Closed-form bounds for anthanthrene in the Hubbard model

The molecule is C₂₂H₁₂, with the SMILES c1cc2ccc3cc4cccc5ccc6cc(c1)c2c3c6c54. Its 22 carbons, numbered in that order, have one π orbital each, and the 27 bonds are 1–2–…–18, 19–20–21–22, 1–18, 3–19, 6–20, 8–22, 12–22, 15–21 and 17–19. The Hamiltonian is H = −t Σ hᵢⱼ + U Σ nᵢ↑nᵢ↓, where hᵢⱼ = Σσ (c†ᵢσ cⱼσ + h.c.) hops along a bond. Here t = 1 and U = 2.4, so energies are in units of t.

We bracket E₀, the lowest energy of this finite lattice model with 22 π electrons, from the bond graph and its spectrum. Working figures are rounded, while bounds come from interval arithmetic.

Bounds are rounded outwards (lower ones down, upper ones up), and working figures to the nearest. Gaps and percentages come from the printed bounds, and a percentage after “at least” is rounded down.

The graph is bipartite, with the 11 atoms 1, 3, 5, 7, 9, 11, 13, 15, 17, 20 and 22 on one sublattice and 11 on the other, so by Lieb's theorem the ground state has spin 0. Its adjacency matrix A has no zero eigenvalues, and the eigenvalues are ±x, where y = x² solves y¹¹ − 27y¹⁰ + 309y⁹ − … − 100 = 0. So x = 2.6260, 2.2613, 1.9659, 1.7773, 1.5343, 1.2324, 1.2099, 1.1035, 0.8748, 0.7500 and 0.2910. Dropping the repulsion gives E₀ ≥ −2Σx ≥ −31.253.

Langer and Mattis's bound splits H − 13.2 by spin, into two copies of Tσ + 0.6Σsᵢ(nᵢσ − ½), where Tσ is one spin's hopping and sᵢ = 2nᵢ,−σ − 1 = ±1 is conserved. With s the diagonal matrix of those signs, each is at least −½tr√(A² + 0.36 − 0.6(As + sA)). Changing sign on one sublattice reverses only the last term, so by concavity it can be dropped:
E₀ ≥ 13.2 − tr√(A² + 0.36) ≈ 13.2 − 2(2.6937 + 2.3395 + 2.0554 + 1.8758 + 1.6474 + 1.3707 + 1.3505 + 1.2561 + 1.0608 + 0.9605 + 0.6668) = −21.3544, and the certified bound is E₀ ≥ −21.355.

Counting closed walks avoids the eigenvalues. From tr A² = 54, Jensen's inequality gives E₀ ≥ 13.2 − 22√(27/11 + 0.36) ≥ −23.709. The graph has 27 bonds, 42 two-bond paths, 66 three-bond paths, 10 three-armed stars and six 6-cycles, so tr A⁴ = 2×27 + 4×42 = 222 and tr A⁶ = 2×27 + 12×42 + 6×66 + 12×10 + 12×6 = 1146. The Gauss rule with these moments of y = x² has nodes at the roots of 82y² − 551y + 525, 1.1494 and 5.5701, with weights 15.5049 and 6.4951. It can only overestimate √(y + 0.36), whose fourth derivative is negative, so E₀ ≥ −21.666, which recovers 87% of the 2.354 that Jensen lost.

For upper bounds, let the two spins fill the negative levels of −A with opposite staggered potentials ±Δ. At Δ = 0.4, with ω = √(x² + Δ²), each eigenvalue ±x contributes −x²/ω to the hopping energy and Δ/ω to the total staggered moment.

x | eigenvalues | ω | x²/ω | Δ/ω
2.6260 | 2 | 2.6563 | 2.5960 | 0.1506
2.2613 | 2 | 2.2964 | 2.2267 | 0.1742
1.9659 | 2 | 2.0062 | 1.9264 | 0.1994
1.7773 | 2 | 1.8218 | 1.7339 | 0.2196
1.5343 | 2 | 1.5856 | 1.4847 | 0.2523
1.2324 | 2 | 1.2957 | 1.1722 | 0.3087
1.2099 | 2 | 1.2743 | 1.1488 | 0.3139
1.1035 | 2 | 1.1738 | 1.0374 | 0.3408
0.8748 | 2 | 0.9619 | 0.7956 | 0.4158
0.7500 | 2 | 0.8500 | 0.6618 | 0.4706
0.2910 | 2 | 0.4947 | 0.1712 | 0.8086

The hopping energy is −29.9094, and the moment per atom is m = 0.33223. Each atom's double occupancy is (1 − mᵢ²)/4, and uneven moments only lower the total, so this spin-density wave's repulsion is at most 13.2(1 − m²) ≈ 11.7430, and E₀ ≤ −18.166. A self-consistent unrestricted determinant reaches −18.218, with |n↑ − n↓| = 0.46 (7, 16), 0.41 (9, 18), 0.40 (2, 11), 0.38 (4, 5, 13, 14), 0.33 (1, 10), 0.26 (3, 6, 12, 15), 0.25 (8, 17, 20, 21) and 0.24 (19, 22) on the atoms in brackets.

The free determinant Φ can also be mixed with Σ(nᵢ↑ − ½)(nᵢ↓ − ½)Φ. Φ's bond orders pᵢⱼ = (sign A)ᵢⱼ are 0.650 (1–2), 0.689 (1–18), 0.606 (2–3), 0.494 (3–4), 0.520 (3–19), 0.784 (4–5), 0.493 (5–6), 0.640 (6–7), 0.487 (6–20), 0.561 (7–8), 0.563 (8–9), 0.507 (8–22), 0.550 (19–20) and 0.541 (20–21) up to symmetry. Before rounding, they have Σp⁴ = 3.539 over all pairs and Σp³ = 5.588 over bonds. By Wick's theorem the new state has norm² v = (22 + 2×3.539)/16 = 1.817, and lies (31.253 + 2×5.588)/(4v) = 5.838 above Φ. This two-state mixture has about −18.053 + 2.919 − √(2.919² + 5.76v), and gives E₀ ≤ −19.491.

With the two-state mixture, −21.355 ≤ E₀ ≤ −19.491, a gap of 9.6% of that state's binding energy from separate atoms. A matrix-product state of bond dimension 200 reaches −19.983, so at least 26% of that gap is on the upper side. Redoing the closed-form constructions at other U, with Δ retuned (to 0, the free determinant, for U ≤ 2), gives:

U | E₀ ≥ | ≤ spin-density wave | ≤ two-state mixture | gap to the best of these
0.5 | −28.673 | −28.502 | −28.579 | 0.33%
1 | −26.406 | −25.752 | −26.049 | 1.4%
2 | −22.632 | −20.252 | −21.307 | 6.2%
4 | −17.250 | −12.337 | −12.465 | 38%
8 | −11.263 | −6.584 | 4.493 | 71%
16 | −6.374 | −3.353 | 37.900 | 90%